Heat-bath dynamics of an Ising chain with second-neighbour coupling

Each site of an infinite chain has a spin + or −. A configuration's weight has a factor 1/2 for each pair of equal neighbours, 2/3 for each equal pair at distance 2 and 2 for each + spin. At rate 1 each site is redrawn given all the others. Bound the generator's gap Δ in equilibrium.

All bounds are rounded outwards (lower ones down, upper ones up), and net rates are rounded down. The percentage width comes from the printed bounds, as does the percentage after “at least”, which is rounded down.

Minus the generator is H = Σhᵢ, with projectors hᵢ = 1 − (conditional average over site i). In each context, with a dot for that site, the odds of +:− are
2:9 in ++·++
1:2 in ++·+− −+·++
8:9 in ++·−+ +−·++
2:1 in ++·−− +−·+− −+·−+ −−·++
32:9 in +−·−+
8:1 in +−·−− −−·−+
9:8 in −+·+−
9:2 in −+·−− −−·+−
18:1 in −−·−−

Path coupling gives Δ ≥ κ if a one-site difference between two copies always heals faster, by κ, than it spreads. It spreads to a neighbour at the difference of that neighbour's two flip rates. The worst contexts, one for each net rate:
context | healing rate | spreading rates at offsets −2,−1,1,2 | net
++++·−−++ | 1 | 5/33, 1/3, 216/697, 10/51 | 0.00917
−+−+·+−+− | 1 | 10/51, 216/697, 216/697, 10/51 | −25/2091
+++−·+++− | 1 | 10/51, 54/187, 1/3, 10/51 | −8/561
++−−·+++− | 1 | 10/51, 216/697, 1/3, 10/51 | −74/2091
+++−·−+++ | 1 | 10/51, 1/3, 1/3, 10/51 | −1/17
So it fails.

H² is H plus anticommutators, and only nearby ones can be negative. They obey {hᵢ,hⱼ} ≥ −c(hᵢ + hⱼ), with c the largest canonical correlation below 1 between the two sites, given the rest. The leading cases at each distance, one for each nonzero value:
context | joint weights | c²
++··++ | [[16,72], [72,81]] | 3888²/(88·153·88·153) = 0.0834
++··+− | [[4,8], [18,9]] | 108²/(12·27·22·17) = 18/187
++··−+ | [[16,18], [32,9]] | 432²/(34·41·48·27) = 72/697
++··−− | [[4,2], [8,1]] | 12²/(6·9·12·3) = 2/27
+−··+− | [[72,64], [81,18]] | 3888²/(136·99·153·82) = 0.0895
−+··+− | [[1,2], [2,1]] | 3²/(3·3·3·3) = 1/9
−+··−− | [[18,9], [16,2]] | 108²/(27·18·34·11) = 12/187
++·+·++ | [[2,9], [9,18]] | 45²/(11·27·11·27) = 25/1089
++·+·+− | [[2,4], [9,8]] | 20²/(6·17·11·12) = 50/1683
++·−·++ | [[16,18], [18,9]] | 180²/(34·27·34·27) = 100/2601
++·−·−+ | [[64,18], [72,9]] | 720²/(82·81·136·27) = 400/18819
++·−·−− | [[16,2], [18,1]] | 20²/(18·19·34·3) = 100/8721
+−·−·+− | [[32,16], [9,2]] | 80²/(48·11·41·18) = 200/12177
+−·−·−+ | [[256,72], [72,9]] | 2880²/(328·81·328·81) = 1600/136161
So c ≤ 1/3 and 10/51 at distances 1 and 2: H² ≥ (1 − 2Σc)H has coefficient −1/17 and fails.

The transfer matrix on ++, +−, −+, −− is [[4,6,0,0], [0,0,8,3], [6,4,0,0], [0,0,12,2]]/6. From 81x⁴ − 81x³ − 54x² − 90x − 25 = 0 its top eigenvalue is 1.780, with left vector (1, 0.9788, 1.113, 0.3383) and right (1, 1.113, 0.9788, 1.353). Unrounded, these give P(+++) = 0.103, P(++−) = 0.172, P(+−+) = 0.197, P(+−−) = 0.102, P(−++) = 0.172, P(−+−) = 0.128, P(−−+) = 0.102, P(−−−) = 0.024.

Upper bounds. A test function Σₓe^(ikx)uₓ gives Δ ≤ f/S, its Dirichlet form over its variance, per site. Below, [w] is 1 where the string w occurs and 0 elsewhere. For u = spin at k = 2π/3, f sums probability × rate × |change|² over one direction of each move that contributes: ++(−→+)++ 0.06500 × 2/11 × 4; ++(−→+)+− 0.04825 × 1/3 × 4; ++(−→+)−+ 0.04772 × 8/17 × 4; ++(−→+)−− 0.01100 × 2/3 × 4; −+(−→+)++ 0.04825 × 1/3 × 4; −+(−→+)+− 0.03581 × 9/17 × 4; −+(−→+)−+ 0.03542 × 2/3 × 4; −+(−→+)−− 0.008161 × 9/11 × 4; +−(−→+)++ 0.04772 × 8/17 × 4; +−(−→+)+− 0.03542 × 2/3 × 4; +−(−→+)−+ 0.01557 × 32/41 × 4; +−(−→+)−− 0.003587 × 8/9 × 4; −−(−→+)++ 0.01100 × 2/3 × 4; −−(−→+)+− 0.008161 × 9/11 × 4; −−(−→+)−+ 0.003587 × 8/9 × 4; −−(−→+)−− 0.0008266 × 18/19 × 4. S is the Fourier sum of the covariances at all distances, and both come from unrounded values. The best few distinct bounds from each length of string, with k the best multiple of π/2 or π/3 for each u:
u | mean | covariance at distance 0, 1, … | k | S | f | Δ ≤
spin | 0.149 | 0.978, −0.221, −0.119 | 2π/3 | 1.48 | 0.810 | 0.548
[++] | 0.275 | 0.199, 0.0274, −0.0370 | π/2 | 0.286 | 0.246 | 0.861
[+−] | 0.300 | 0.210, −0.0898, −0.00570 | 2π/3 | 0.3462 | 0.2625 | 0.759
[++−] | 0.172 | 0.142, −0.0296, −0.0296 | 2π/3 | 0.224 | 0.229 | 1.03
[+−+] | 0.197 | 0.158, −0.0389, 0.0164 | 2π/3 | 0.2044 | 0.1736 | 0.850
[−++−] | 0.108 | 0.0960, −0.0116, −0.0116, 0.0139 | 2π/3 | 0.1518 | 0.1420 | 0.936
Optimizing u on 3, 4, 5, 7, 9 sites (4, 8, 16, 64, 256 parameters, 0.5 s) gives Δ ≤ 0.5424, 0.5422, 0.54200, 0.54199, 0.54199 at k = 31π/48.

Lower bounds. Let εₘ be the least nonzero level of m consecutive terms with the worst fixed boundary. Terms more than 2 apart commute, so their products are ≥ 0, and ‖h‖ ≤ 1. Squaring the block and adding its translates, as Knabe did, then gives Δ ≥ (mεₘ − 2²)/(m − 2). Gosset and Mozgunov's weights j(m + 1 − j) on the terms give (225/196)(ε₈ − 8/15) at m = 8. A semidefinite program also finds a γ for which H² − γH splits into positive m-term pieces and positive distant products, so Δ ≥ γ.
m | largest matrix | εₘ ≥ | that boundary | Knabe | Gosset–Mozgunov | unknowns in the program | γ | seconds
3 | 8 | 0.6426 | ++…++ | none | none | 96 | 0.529 | 0.07
4 | 16 | 0.6435 | +−…+− | none | none | 448 | 0.5396 | 0.2
5 | 32 | 0.5939 | −+…+− | none | none | 1920 | 0.54104 | 2
6 | 64 | 0.5908 | −+…+− | none | none | – | not run | 0.04
7 | 128 | 0.5882 | +−…+− | 0.0234 | none | – | not run | 0.1
8 | 256 | 0.5717 | −+…+− | 0.0956 | 0.0440 | – | not run | 0.7

So 0.54104 ≤ Δ ≤ 0.54199, a width of 0.18% of the upper bound. The level ε₈ exceeds Δ by at least 5.4%.